Ising model on the hcp lattice: how to share the energy among clusters

The infinite hcp lattice consists of the integer points (x, y, z) with x − y ≡ 0 mod 3 for even z and x − y ≡ 1 mod 3 for odd z, with metric R² = x² + xy + y² + 2z². Each site has a spin σ = ±1, and H = Σ J σᵢσⱼ − Σ h σᵢ, counting each pair once, with couplings labelled by symmetry class.

class | R² | example | pairs per site
1 | 3 | (0,0,0) to (1,1,0), Δz = 0 | 3
1′ | 3 | (0,0,0) to (1,0,1), Δz = ±1 | 3
2 | 6 | (0,0,0) to (0,2,1) | 3
3 | 8 | (0,0,0) to (0,0,2) | 1

Bound the ground-state energy per site, E₀, for (J₁, J₁′, J₂, J₃, h) = (4, 2, 2, 1, 19), (5, −5, 1, 1, 10) and (5, 4, −2, 1, 14).

Lower bounds given as decimals are rounded down. Gaps come from the printed bounds.

With spatial averages M = ⟨σ⟩ and C = ⟨σᵢσⱼ⟩, the energy per site is E = 3J₁C₁ + 3J₁′C₁′ + 3J₂C₂ + J₃C₃ − hM. If a cluster's energy ε averages to E over its symmetry images, then E₀ ≥ min ε. Equal shares divide each coefficient by the number of such terms in the cluster. Optimized shares, from a linear program, move weight between terms that are congruent under the lattice's symmetries. Consistent marginals also allow differences of congruent products that are not in H, which average to zero too. Every bound is checked exactly on all states. The clusters need not be nested, and a site's letter also stands for its value.

sites | cluster | terms in M, C₁, C₁′, C₂, C₃ | states up to symmetry
5 | a (0,0,0), b (1,0,1), c (−1,1,1), d (0,2,1), e (0,0,2) | 5, 3, 4, 2, 1 | 18
8 | a (1,0,−1), b (1,−2,0), c (2,−1,0), d (0,0,0), e (3,0,0), f (1,1,0), g (−1,2,0), k (1,0,1) | 8, 9, 6, 6, 1 | 60
9 | a (0,0,0), b (1,1,0), c (−1,2,0), d (1,0,1), e (−1,1,1), f (0,2,1), g (0,0,2), k (1,1,2), l (−1,2,2) | 9, 9, 12, 6, 3 | 74
10 | a (0,0,0), b (1,1,0), c (−1,2,0), d (0,−1,1), e (1,0,1), f (−1,1,1), g (0,2,1), k (0,0,2), l (1,1,2), m (−1,2,2) | 10, 11, 14, 6, 3 | 336
13 | a (1,0,−1), b (2,1,−1), c (0,2,−1), d (2,−1,0), e (0,0,0), f (3,0,0), g (1,1,0), k (−1,2,0), l (2,2,0), m (0,3,0), o (1,0,1), p (2,1,1), r (0,2,1) | 13, 18, 18, 12, 3 | 872

The 5-site cluster can be checked by hand. The table below lists its states up to symmetry, with their sums of the terms in M, C₁, C₁′, C₂, C₃, and their energies.
For (4, 2, 2, 1, 19), equal shares for (M, C₁, C₁′, C₂, C₃) are (−19/5, 4, 3/2, 3, 1), which gives ε₁ ≥ −72/5. Adding (14/15)(a + e) − (28/15)d, which averages to 0, gives ε₁′ ≥ −32/3.
For (5, −5, 1, 1, 10), equal shares are (−2, 5, −15/4, 3/2, 1), which gives ε₂ ≥ −28. Adding (3/2)(a + e) − 3d − (11/6)(bd + cd) + (11/3)bc, which averages to 0, gives ε₂′ ≥ −44/3.
For (5, 4, −2, 1, 14), equal shares are (−14/5, 5, 3, −3, 1), which gives ε₃ ≥ −124/5. Adding (7/10)(a + e) − (7/10)(b + c) − (5/6)(bd + cd) + (5/3)bc, which averages to 0, gives ε₃′ ≥ −56/3.

abcde | sums of its terms | 10ε₁ | 15ε₁′ | 4ε₂ | 3ε₂′ | 5ε₃ | 15ε₃′
+++++ | 5, 3, 4, 2, 1 | 60 | 90 | −24 | −18 | 40 | 120
++++− | 3, 3, 0, 0, −1 | −4 | −34 | 32 | 15 | 28 | 63
+++−+ | 3, −1, 4, −2, 1 | −144 | −160 | −112 | −44 | 28 | 134
+++−− | 1, −1, 0, 0, −1 | −88 | −104 | −32 | 7 | −44 | −103
++−++ | 3, −1, 0, 2, 1 | −84 | −126 | −28 | −32 | −92 | −280
++−+− | 1, −1, 0, 0, −1 | −88 | −160 | −32 | −44 | −44 | −157
++−−+ | 1, −1, 0, −2, 1 | −128 | −136 | −36 | −20 | −4 | −16
++−−− | −1, −1, 0, 0, −1 | −12 | 10 | −16 | −14 | −16 | −73
+−−++ | 1, −1, −4, 2, 1 | −68 | −102 | 48 | 58 | −124 | −280
+−−+− | −1, −1, 0, 0, −1 | −12 | −46 | −16 | 1 | −16 | 23
+−−−+ | −1, 3, −4, −2, 1 | 48 | 128 | 120 | 108 | 64 | 234
+−−−− | −3, 3, 0, 0, −1 | 224 | 364 | 80 | 69 | 112 | 357
−+++− | 1, 3, −4, −2, 1 | −28 | −98 | 104 | 60 | 36 | 66
−++−− | −1, −1, −4, 2, 1 | 8 | 12 | 64 | 70 | −96 | −280
−+−+− | −1, −1, 0, −2, 1 | −52 | −134 | −20 | −44 | 24 | 26
−+−−− | −3, −1, 0, 2, 1 | 144 | 216 | 20 | 4 | −8 | −70
−−−+− | −3, −1, 4, −2, 1 | 84 | 70 | −64 | −44 | 112 | 386
−−−−− | −5, 3, 4, 2, 1 | 440 | 660 | 56 | 42 | 180 | 540

For (4, 2, 2, 1, 19), take σ = −1 only where y + z ≡ 0 mod 3 (6-site cell). Its moments (M, C₁, C₁′, C₂, C₃) are (1/3, −1/3, 1/9, 1/9, −1/3), so E₀ ≤ −28/3. The table gives a lowest state of each cluster under equal shares, and its lower bounds. Gaps, in brackets, are relative to the ordering energy (a uniformly random configuration’s energy minus this one’s), 28/3. An entry “same” repeats the bound to its left.

sites | lowest state | equal | optimized | marginals
5 | +++−+ | −72/5 (54%) | −32/3 (14%) | same
8 | −++++−+− | −125/12 (12%) | −28/3 | same
9 | ++−++−+−+ | −32/3 (14%) | same | same
10 | −+++−−+−++ | −13.398 (44%) | −19/2 (1.8%) | −28/3
13 | ++−++−−−+++−+ | −392/39 (7.7%) | −28/3 | same

So E₀ = −28/3. On 5 sites equal shares pick +++−+, which, averaged over the cluster's symmetries, gives ⟨d⟩ = −1 but ⟨a⟩ = 1, although these are congruent.

For (5, −5, 1, 1, 10), take σ = −1 only where x + y + z ≡ 0 mod 2 (4-site cell). Its moments are (0, −1/3, 1/3, −1, 1), so E₀ ≤ −12. Gaps, in brackets, are relative to the ordering energy, 12. Consistent marginals gain nothing over optimized shares on these clusters.

sites | lowest state | equal | optimized
5 | +++−+ | −28 (133%) | −44/3 (22%)
8 | +−++−+−+ | −49/2 (104%) | −12
9 | ++−++−+−+ | −44/3 (22%) | same
10 | ++−++−+++− | −1118/77 (21%) | −12
13 | ++−++−+−+−++− | −584/39 (25%) | −12

So E₀ = −12. On 5 sites equal shares pick +++−+, which gives ⟨bc⟩ = 1 but ⟨bd⟩ = −1.

For (5, 4, −2, 1, 14), take σ = −1 only where x + y ≡ 0 mod 2 (4-site cell, B19 order). Its moments are (0, −1/3, −1/3, 1, 1), so E₀ ≤ −14. Gaps, in brackets, are relative to the ordering energy, 14. Consistent marginals gain nothing over optimized shares on these clusters.

sites | lowest state | equal | optimized
5 | +−−++ | −124/5 (77%) | −56/3 (33%)
8 | ++−−+−++ | −51/2 (82%) | −14
9 | ++−−++++− | −56/3 (33%) | same
10 | −+++++−−++ | −17.107 (22%) | −14
13 | ++−+−+−+−+++− | −224/13 (23%) | −14

So E₀ = −14.

The linear programs for the two largest clusters took 0.3 s on 10 sites and 0.4 s on 13 sites.